Seven particles with a nuclear force without exchange: the lowest level of each permutation symmetry

Seven particles of equal mass move in the three-dimensional continuum at zero total momentum, with H = Σpᵢ²/2m + Σv(rᵢⱼ) over 21 pairs and v(r) = −51.5 exp(−(r/1.6)²). Units are MeV and fm, with ħ²/m = 41.47. Functions of their positions are sorted by Young diagrams, from the symmetric [7] to the antisymmetric [1,1,1,1,1,1,1]. Bound the bottom E of the spectrum for each diagram with at most four columns (as spin and isospin require of nucleons). Which orderings follow?

Bounds are rounded outwards (lower ones down, upper ones up). Gaps come from the printed numbers.

Pairs. At zero total momentum H is the sum over pairs of ap² + v with a = 82.94/7 (Hall–Post), so an even pair is above that operator's lowest even level, and an odd pair above its lowest odd one (0 if there is none). These are at least −14.54 and 0. On average, even pairs outnumber odd ones by the diagram's content, Σ(column − row).
Stars. H is also half the sum, over each choice of a central particle, of the others moving independently around it in ap² + v with a = 41.47/6 (Lévy-Leblond). They must fill its levels as if each column of the diagram were one kind of fermion. Let Fₙ be the sum of the lowest n states; labels such as 1p count the levels within a partial wave. A column of length n then contributes [(7 − n)Fₙ + nFₙ₋₁]/2. The lowest states are at or above −21.48 (1s), −5.91 (1p ×3), −0.12 (2s) and 0 (the continuum).
diagram | content | even, odd pairs | pairs: E ≥
[4,3] | 6 | 13.5, 7.5 | −196.3
[4,2,1] | 3 | 12, 9 | −174.5
[4,1,1,1] | 0 | 10.5, 10.5 | −152.7
[3,3,1] | 1 | 11, 10 | −160.0
[3,2,2] | −1 | 10, 11 | −145.4
[3,2,1,1] | −3 | 9, 12 | −130.9
[3,1,1,1,1] | −7 | 7, 14 | −101.8
[2,2,2,1] | −6 | 7.5, 13.5 | −109.1
[2,2,1,1,1] | −9 | 6, 15 | −87.3
[2,1,1,1,1,1] | −14 | 3.5, 17.5 | −50.9
[1,1,1,1,1,1,1] | −21 | 0, 21 | 0
Stars beat pairs for none of these; for [1,1,1,1,1,1,1] they give 3.5 F₆ ≥ −137.7.

Upper bounds come from one determinant for each column, a product that has exactly that symmetry because the columns fill nested sets of oscillator orbitals, the lowest being exp(−r²/2s), filled in the order x, y, z, xx, xy, xz, yy, …. With Q quanta, their internal kinetic energy is 41.47(Q + 9)/2s, and their potential energy is a sum of Talmi integrals Iₖ, the means of v in the densities r²ᵏ exp(−r²/2s). As v is concave in r², any tangent α + λr² lies above it, and that solvable problem bounds E from the same side (envelope theory). The gap to the best lower bound is relative to the size of the lower bound. Where no s binds, separated particles give 0.
diagram | Q | ⟨V⟩ | s | E ≤ | envelope: E ≤ | gap
[4,3] | 3 | (51/4)I₀ + 6I₁ + (9/4)I₂ | 0.836 | −119.1 | −9.1 | 39%
[4,2,1] | 3 | (23/2)I₀ + (17/2)I₁ + I₂ | 0.826 | −114.4 | −9.1 | 34%
[4,1,1,1] | 3 | (21/2)I₀ + (21/2)I₁ | 0.819 | −110.7 | −9.1 | 28%
[3,3,1] | 4 | (39/4)I₀ + (17/2)I₁ + (11/4)I₂ | 0.938 | −64.1 | – | 60%
[3,2,2] | 4 | 9I₀ + 10I₁ + 2I₂ | 0.931 | −61.1 | – | 58%
[3,2,1,1] | 4 | (33/4)I₀ + (23/2)I₁ + (5/4)I₂ | 0.923 | −58.1 | – | 56%
[3,1,1,1,1] | 5 | (27/4)I₀ + (109/8)I₁ − 2I₂ + (21/8)I₃ | 1.09 | −18.6 | – | 82%
[2,2,2,1] | 5 | 6I₀ + (25/2)I₁ + (5/2)I₂ | 1.08 | −9.2 | – | 92%
[2,2,1,1,1] | 6 | (81/16)I₀ + (231/16)I₁ − (33/16)I₂ + (57/16)I₃ | – | 0 | – | –
[2,1,1,1,1,1] | 7 | (25/8)I₀ + (67/4)I₁ − (35/8)I₂ + (11/2)I₃ | – | 0 | – | –
[1,1,1,1,1,1,1] | 9 | (157/8)I₁ − (31/4)I₂ + (73/8)I₃ | – | 0 | – | –

What follows. The bounds order 23 of the 55 pairs of diagrams, through chains of these steps: [4,3], [4,2,1] and [4,1,1,1] are below [3,1,1,1,1], [2,2,2,1], [2,2,1,1,1] and [2,1,1,1,1,1]; [3,3,1], [3,2,2] and [3,2,1,1] are below [2,1,1,1,1,1] and [1,1,1,1,1,1,1]; [3,1,1,1,1] and [2,2,2,1] are below [1,1,1,1,1,1,1].